Weighted clusters for the spin-1/2 XXZ model in a field on a four-coordinated tetragonal net, J = (1, 1), Δ = 3, h = 1.5

Spins 1/2 sit on an infinite four-coordinated tetragonal net. Its 3D cell has eight sites (A1 to A8), and A8(0,−1,0) is A8 shifted by (0,−1,0) cells. Each cell's 16 bonds form two symmetry classes:
class 1, J₁ = 1: A1–A2, A1–A8(0,−1,0), A2–A6(−1,−1,−1), A3–A4(0,0,1), A3–A7, A4–A5, A5–A7(1,0,0), A6–A8 (making chains)
class 2, J₂ = 1: A1–A3, A1–A5, A2–A4, A2–A7(0,−1,−1), A3–A6, A4–A8(0,−1,−1), A5–A6, A7–A8 (making squares)
H = Σ J (SˣᵢSˣⱼ + SʸᵢSʸⱼ + Δ SᶻᵢSᶻⱼ) − h Σ Sᶻᵢ counts each bond once, with Δ = 3, h = 1.5 and ħ = 1. Bound the ground-state energy per site, e.

Bounds are rounded outwards (lower ones down, upper ones up). Gaps and percentages come from the printed numbers.

Let t₁, t₂ be the means of ⟨SˣSˣ + SʸSʸ⟩ over each class, z₁, z₂ those of ⟨SᶻSᶻ⟩ over each class and m that of ⟨Sᶻ⟩ over the sites. Then e = t₁ + t₂ + 3z₁ + 3z₂ − 1.5 m. Let each bond take the field 0.375 |J| from each end. One bond splits by its total Sᶻ, with levels −1.25, −0.25, 0.375, 1.125. Term by term, e ≥ −2 × 1.25 = −2.5000.

Any state bounds e from above. These repeat a unit along the given cell vectors, perhaps with commuting or disjoint gates on top, so that interval arithmetic can evaluate them on the infinite lattice.
optimized unit | repeated by | e ≤
eight unentangled spins | (1,0,0) (0,1,0) (0,0,1) | −1.5 + 10⁻⁶
eight spins with 16 commuting gates exp(−iθSᶻSᶻ), one a bond, in local axes | (1,0,0) (0,1,0) (0,0,1) | −1.5542
one 16-site cluster | (1,1,2) (1,0,0) (0,1,0) | −1.5381
one 16-site cluster joined by four 4-site gates | (1,1,2) (1,0,0) (0,1,0) | −1.5553

For Anderson's cluster bound, spread one cell's total couplings, 8 for t₁, 8 for t₂, 24 for z₁, 24 for z₂ and −12 for m, over the matching terms in a cluster, to make an operator W. Averaged over its symmetry copies, ⟨W⟩ = 8e in the ground state, so e ≥ λ/8 for its lowest eigenvalue λ. The weights can be tuned, and other terms added with weights that cancel over equivalent places, since neither changes that average. These are six of 50 clusters tried with tuned weights, each the best trade-off of bound and simplicity in its size range, except V, picked as a weaker contrast:
I, A1 with its four neighbours and one further site: A1, A3, A5, A6, A2, A8(0,−1,0)
II, a class-2 bond with its six neighbours: A1, A3, A5, A6, A4(0,0,1), A8(0,−1,0), A2, A7
III, A1 with its four neighbours and five further sites: A1, A3, A5, A6, A2, A8(0,−1,0), A4, A4(0,0,1), A7, A7(1,0,0)
IV, a class-2 square with its eight neighbours: A1, A3, A6, A5, A2, A4, A7, A8, A4(0,0,1), A7(1,0,0), A8(0,−1,0), A2(1,1,1)
V, an octagon with four of its 16 neighbours: A1, A2, A7(0,−1,−1), A3(0,−1,−1), A4(0,−1,0), A5(0,−1,0), A6(0,−1,0), A8(0,−1,0), A4, A1(0,−1,0), A3(0,−1,0), A8(0,−1,−1)
VI, A1 with its four neighbours and nine further sites: A1, A3, A5, A6, A2, A8(0,−1,0), A4, A4(0,0,1), A7, A7(1,0,0), A7(0,−1,0), A7(0,−1,−1), A8, A2(1,1,1)

The table has certified lower bounds on e, with the number of free weights in brackets. The gap is from a row's best bound to the best trial state's energy, relative to that energy's magnitude, 1.5553.
cluster | sites | bonds by class | equal weights | tuned weights | added pair terms | added three-site terms | gap | seconds
I | 6 | 2+4 | −1.8849 | −1.6004 (5) | −1.5830 (7) | −1.5792 (14) | 1.5% | 0.3
II | 8 | 4+5 | −1.6111 | −1.5666 (11) | −1.5651 (17) | −1.5622 (56) | 0.44% | 2
III | 10 | 6+6 | −1.7470 | −1.5624 (13) | −1.5614 (33) | −1.5577 (170) | 0.15% | 14
IV | 12 | 8+8 | −1.5983 | −1.5601 (3) | none free | −1.5574 (7) | 0.14% | 3
V | 12 | 6+8 | −1.6277 | −1.6024 (8) | none free | −1.6003 (14) | 2.9% | 3
VI | 14 | 8+10 | −1.7005 | −1.5599 (21) | −1.5596 (65) | not run | 0.28% | 62
On IV, tuned weights close 89% of the gap from −1.5983, added pair terms none and added three-site terms 6.3%. The 10 sites of III beat the 12 of V by 0.0426.

Number the sites of III from 1 to 10. Each row's terms share its weight evenly.
for | terms | equal weight | mean in a ground state of that W | tuned weight
t₁ | 1–5, 1–6 | 8/3 | −0.085 | 3.97
t₁ | 2–8, 3–7 | 8/3 | −0.081 | 1.33
t₁ | 2–9, 3–10 | 8/3 | −0.110 | 2.7
t₂ | 1–2, 1–3 | 8/3 | −0.059 | 4.06
t₂ | 2–4, 3–4 | 8/3 | −0.083 | 2.6
t₂ | 5–7, 6–8 | 8/3 | −0.163 | 1.34
z₁ | 1–5, 1–6 | 8 | −0.230 | 11.61
z₁ | 2–8, 3–7 | 8 | −0.226 | 11.41
z₁ | 2–9, 3–10 | 8 | −0.241 | 0.98
z₂ | 1–2, 1–3 | 8 | −0.229 | 31.41
z₂ | 2–4, 3–4 | 8 | −0.235 | 1.22
z₂ | 5–7, 6–8 | 8 | −0.243 | −8.63
m | 1 | −1.2 | 0.477 | −4.22
m | 2, 3 | −2.4 | −0.469 | −4.81
m | 4 | −1.2 | 0.485 | −0.52
m | 5, 6 | −2.4 | −0.464 | −1.2
m | 7, 8 | −2.4 | 0.465 | −0.96
m | 9, 10 | −2.4 | 0.487 | −0.29
Equal weights let m be −0.469 on site 2 but 0.487 on the equivalent site 9. Tuning gives these two terms the weights −2.4 and −0.15, and both means become 0.005 in a mixture of the tuned W's lowest states. For total Sᶻ = −3, −2, −1, 0, 1, W's lowest levels are −10.2115, −11.3864, −12.5035, −12.4542, −12.4946, and no other sector goes below the least of them. With these rounded weights, interval Cholesky factorization proves W ≥ −12.5035, so e ≥ −1.5630. The table's −1.5624 comes from a separate certificate, with the weights tuned to seven decimals.

That optimum still tells apart operators that the lattice makes equivalent. Added terms equalize the set below, the best of up to four tried, using two of the 20 further free weights.
added terms | mean beforehand | weight
Sᶻ₁Sᶻ₇, Sᶻ₁Sᶻ₈ | 0.233 | −3.875
Sᶻ₂Sᶻ₆, Sᶻ₃Sᶻ₅ | 0.233 | −0.667
Sᶻ₄Sᶻ₉, Sᶻ₄Sᶻ₁₀ | 0.236 | 4.542
The 18 earlier weights are now 3.818, 2.002, 2.18, 4.547, 2.117, 1.336, 10.902, 7.451, 5.647, 26.875, 6.17, −9.045, −4.17, −4.956, −0.74, −1.052, −0.688, −0.394. With this rounding, W ≥ −12.4958, so e ≥ −1.5620, a gain of 0.001. The table's −1.5614 comes from a separate certificate, with all 33 free weights tuned to seven decimals.

The best lower bound is the table's entry for IV with added three-site terms, whose certificate isn't printed. So −1.5574 ≤ e ≤ −1.5553. Diagonalizing 16 sites with periods (1,1,0) (1,0,1) (0,1,1) gives an uncertified −1.5559.

Retuning cluster IV, without added terms, at other values of h gives these bounds, beside some of its uncertified means:
h | e ≥ | m
0 | −1.5573 | 0.00
0.5 | −1.5575 | 0.001
1 | −1.5584 | 0.003
2 | −1.5625 | 0.01
2.5 | −1.5654 | 0.01
3.5 | −1.5722 | 0.01
Used as a trial state at another h, the original ground state has energy e + (−m)(h − 1.5), which can't be below that row's bound. Since e ≤ −1.5553, h = 3.5 gives m ≤ (−1.5722 + 1.5553)/(−2) ≤ 0.009 and h = 0 gives m ≥ (−1.5573 + 1.5553)/1.5 ≥ −0.002.